Local energies of the spin-½ XX comb

Each cell n ∈ ℤ has spins aₙ and bₙ of length ½ (ħ = 1), and

H = Σₙ [aˣₙaˣₙ₊₁ + aʸₙaʸₙ₊₁ + aˣₙbˣₙ + aʸₙbʸₙ].

Bound the ground-state energy per cell, e, by Barta's inequality with Jastrow functions.

Bounds are rounded outwards (lower ones down, upper ones and ⟨H⟩ up). Gaps come from the printed bounds.

Turning a₁, b₂, a₃, b₄, … by π about z leaves no positive off-diagonal element. The ground state is then nonnegative, so for any ψ > 0, e is an average of the local energy Hψ/ψ per cell over configurations, and at least its minimum. A pattern lists the sites in the order a₁, b₁, a₂, … and repeats.

For ψ = 1 the local energy is 0 on ↑↑, −0.5 on ↑↓, −0.25 on ↑↑↑↓, −0.75 on ↑↑↓↑, −1 on ↑↓↓↑ and −5/6 on ↑↓↑↓↓↑, and a search of all patterns finds nothing lower than −1.

For ψ = Πₙ u^(2 bᶻₙaᶻₙ₊₁), lowering aᶻₙ and raising aᶻₙ₊₁ multiplies ψ by u^(−2bᶻₙ₋₁ + 2bᶻₙ); lowering aᶻₙ and raising bᶻₙ, by u^(−2bᶻₙ₋₁ + 2aᶻₙ₊₁) (with the values before the move).

pattern | local energy | at u = 7/6
↑↑ | 0 | 0.0000
↑↓ | −0.5u² | −0.6806
↑↑↑↓ | −0.25 | −0.2500
↑↑↓↑ | −0.75 | −0.7500
↑↓↓↑ | −u⁻² | −0.7347
↑↓↑↓↓↑ | −0.5 − (1/3)u⁻² | −0.7449

Each piece of the local energy depends on at most four consecutive spins, so a configuration is a path through overlapping words, and the lowest is a cycle. The table shows a few, including the lowest from a search of them all, the pattern ↑↑↓↑, so e ≥ −0.75.

For ψ = Πₙ u^(2 aᶻₙbᶻₙ) v^(2 aᶻₙaᶻₙ₊₁) w^(2 bᶻₙaᶻₙ₊₁), lowering aᶻₙ and raising aᶻₙ₊₁ multiplies ψ by u^(−2bᶻₙ + 2bᶻₙ₊₁) v^(−2aᶻₙ₋₁ + 2aᶻₙ₊₂) w^(−2bᶻₙ₋₁ + 2bᶻₙ); lowering aᶻₙ and raising bᶻₙ, by v^(−2aᶻₙ₋₁ − 2aᶻₙ₊₁) w^(−2bᶻₙ₋₁ + 2aᶻₙ₊₁).

pattern | local energy | at u = 14/19, v = 17/19, w = 22/23
↑↑ | 0 | 0.0000
↑↓ | −0.5v⁻²w² | −0.5714
↑↑↑↓ | −0.25v⁻² | −0.3123
↑↑↓↑ | −0.75v² | −0.6004
↑↑↓↓ | −0.5u⁻²v²w² | −0.6745
↑↓↓↑ | −0.5(v²w⁻² + u²v²w⁻²) | −0.67502
↑↑↑↓↓↓ | −(1/6)u⁻² − (1/3)w⁻² | −0.6713
↑↓↑↓↓↑↓↑ | −0.5 − 0.25u²v⁻² | −0.6696

With words of seven spins, the search finds no cycle below the pattern ↑↓↓↑, so e ≥ −0.6751.

A matrix-product state of bond dimension 32 gives e ≤ −0.616. Each row below optimizes one factor for every product of z components of its type and of even degree. Distances count places in the order above. The factors printed above were simplified, so a row of the same type can do better. A gap is the distance to −0.616 as a fraction of |e| ≈ 0.616.

products | factors | e ≥ | gap | some lowest patterns | ⟨H⟩ in ψ | time
pairs, distance ≤ 1 | 2 | −0.75 | 22% | ↑↑↓↑, ↑↓↓↑ | −0.506 | 0.02 s
pairs, distance ≤ 2 | 4 | −0.670 | 8.8% | ↑↑↓↓, ↑↓↓↑, ↑↑↓↓↓↑ | −0.570 | 0.02 s
pairs, distance ≤ 3 | 6 | −0.652 | 5.8% | ↑↓↓↑, ↑↓↑↓↓↓, ↑↓↑↓↓↑↓↑ | −0.571 | 0.04 s
pairs, distance ≤ 4 | 8 | −0.648 | 5.2% | ↑↑↓↓, ↑↓↓↑, ↑↑↑↑↓↓↓↓ | −0.578 | 0.05 s
pairs, distance ≤ 5 | 10 | −0.646 | 4.9% | ↓↑, ↑↑↓↓, ↑↓↓↑ | −0.582 | 0.1 s
pairs, distance ≤ 6 | 12 | −0.643 | 4.4% | ↑↑↓↓, ↑↓↓↑, ↑↑↑↑↓↓↓↑↓↓ | not computed | 0.7 s
degree ≤ 4, distance ≤ 3 | 8 | −0.648 | 5.2% | ↑↓↓↑, ↑↑↓↑↓↓, ↑↑↓↓↑↓ | −0.567 | 0.08 s
degree ≤ 4, distance ≤ 4 | 16 | −0.639 | 3.7% | ↑↑↓↓, ↑↓↓↑, ↑↑↑↑↓↓↓↓ | −0.591 | 0.2 s

So local energies and that state give −0.639 ≤ e ≤ −0.616. The lower bound comes from the optimized factors of the row “degree ≤ 4, distance ≤ 4”, by a separate certificate that is not printed. For comparison, locally translation-invariant density matrices on eight spins give e ≥ −0.629 (0.2 s), a gap of 0.013, which is 1.8 times narrower than the 0.023 of local energies. Altogether, with those density matrices, −0.629 ≤ e ≤ −0.616.